An infinite doubly bridged ribbon of BaI₂, with a cell of 9.1 bohr and model ions

The chain runs along x with period a = 9.1 bohr, and each cell holds Ba at (0, 0, 0) and I at ±(1/2, 4.4, 0), given as (x/a, y, z) with y and z in bohr. The atoms are clamped model ions, with Z = 2, r_c = 2.25 for Ba, and Z = 7, r_c = 1 for I. They repel as point charges, and attract an electron by −Z[erf(2r/r_c + 2) + erf(2r/r_c − 2)]/2r. Electrons, N = 16 per cell, move in all of three-dimensional space with kinetic energy p²/2 and repulsion 1/r (atomic units). Bound the ground-state energy per cell, e, in the limit of long periodic supercells.

Bounds are rounded outwards (lower ones down, upper ones up). Gaps and percentages come from the printed numbers.

From below. Replace the repulsion by erf(r/s)/r with s = 2.1, which is smaller and has a positive Fourier transform. Its energy then lies above its tangent at any reference charge (Onsager). Neutralize each ion by Gaussian clouds ∝ exp(−r²/w²), with the charges Ba 2 (w = 4.3); I 7 (w = 1.7). The electrons become independent, and a cloud of charge q adds q erf(r/√(w² + s²))/r to its ion's potential, which makes it short-ranged:

r | 0.6 | 1 | 3 | 4 | 6
Ba | 0.41 | 0.35 | −0.13 | −0.11 | −0.025
I | 1.4 | −0.70 | −0.27 | −0.064 | −0.0020

The constants per cell are −N/(s√π) = −4.299 for the electrons' self-energy, −17.671 for the clouds', and 0.711 from the leftover repulsions Σqq′ erfc(d/√(w² + w′² + s²))/d between sites at distance d. They come from these pairs, at unrounded d:

pair | d | number per cell | energy
Ba–I | 6.329 | 4 | 0.690
Ba–Ba | 9.100 | 1 | 0.020
others | – | – | 0.001

Neumann walls can only lower the levels, so cut space at a centred tube of cross-section 20 × 11. Outside it the potential exceeds −0.051, so nothing there lies below the Fermi level, −0.310. Each screened ion's potential is negative from the walls on, so adding its mirror images lowers the potential inside and makes it periodic. Those bands are certified with 3988 cosine and plane waves, where a Schur complement for the others costs 0.016, and on 17 k-points, where concavity in k costs 0.0033. With both allowances they sum to at least −6.579, and the occupied ones, with all but the farthest waves' part of that complement, are:

band | parity | near k = 0 | sampled range | electrons | energy
1 | even in y, even in z | −0.681 | −0.681 to −0.680 | 2 | −1.361
2 | odd in y, even in z | −0.680 | −0.680 to −0.679 | 2 | −1.358
3 | even in y, even in z | −0.331 | −0.335 to −0.330 | 2 | −0.663
4 | odd in y, even in z | −0.320 | −0.333 to −0.320 | 2 | −0.653
5 | even in y, even in z | −0.321 | −0.330 to −0.321 | 2 | −0.653
6 | odd in y, even in z | −0.319 | −0.319 to −0.318 | 2 | −0.637
7 | even in y, odd in z | −0.314 | −0.314 to −0.312 | 2 | −0.626
8 | odd in y, odd in z | −0.312 | −0.312 to −0.310 | 2 | −0.623
The energies total −6.574. Concavity, the farthest waves and rounding take off another 0.005.

From above. Take Bloch orbitals that vanish on the walls (3479 waves, periodic parts frozen around each of 6 k-points). Confining the electric field to the tube can only raise its energy (Thomson), which bounds the electrostatics by an Ewald sum over mirror images, whose cores only repel. The freezing damps exchange at separation r by no more than a factor 1 − (r/30)², and what lies beyond is negative and dropped.

trial state | kinetic | ions and Hartree ≤ | exchange ≤ | e ≤ | time
unpolarized | 6.776 | −25.554 | −4.510 | −23.28 | 4 s

The lower bound depends on the clouds as follows, each with its own s. The sums list the three constants in the order above, and gaps are relative to the trial state's exchange energy.

clouds | s | constants + bands | e ≥ | gap to −23.28, over 4.510 | time
points (w = 0) | 2.7 | −3.343 − 21.314 + 0.008 − 5.776 | −30.43 | 159% | 3 s
Ba 2 (w = 4.3); I 7 (w = 1.7) | 2.1 | −4.299 − 17.671 + 0.711 − 6.579 | −27.84 | 101% | 3 s

At fixed clouds, s trades two losses, measured here in the best trial state: the dropped repulsion erfc(r/s)/r, mirror images included, and the energy of the density's fluctuations about its mean.

s | dropped repulsion | fluctuations | constants + bands | e ≥
0.95 | 0.626 | 5.51 | −9.502 − 21.755 + 0.529 − 0.957 | −31.69
1.5 | 1.52 | 2.53 | −6.018 − 19.872 + 0.598 − 2.443 | −27.74
2.1 | 2.82 | 1.31 | −4.299 − 17.671 + 0.711 − 6.579 | −27.84
2.6 | 4.01 | 0.838 | −3.472 − 15.955 + 0.838 − 10.383 | −28.98
3.2 | 5.45 | 0.528 | −2.821 − 14.142 + 1.038 − 14.694 | −30.62

The walls can also be moved in. The spreads are the electrons' uncertified rms y and z.

tube | potential outside ≥ | e ≥ (Neumann) | spread | e ≤ (Dirichlet) | spread
16 × 7 | −0.45 | −29.46 | some at the floor | −22.70 | 4.40, 1.27
18 × 9 | −0.15 | −27.91 | 4.50, 1.35 | −23.18 | 4.46, 1.40
20 × 11 | −0.051 | −27.84 | 4.49, 1.33 | −23.28 | 4.48, 1.46

So −27.74 ≤ e ≤ −23.28, a gap of 0.279 per electron. Per cell it is 99% of the trial exchange energy and 19% of the upper bound's size. Narrowing the tube to 16 × 7 costs 1.62 below and 0.58 above, and there the proved floor outside, which is not sharp, limits the Fermi level. The scan improves on the first choice, s = 2.1. At s = 1.5 the two losses make up 34.1% and 56.7% of the gap, and the band sum's allowances, 0.013 there, 0.3%, which leaves 8.9% for the rest.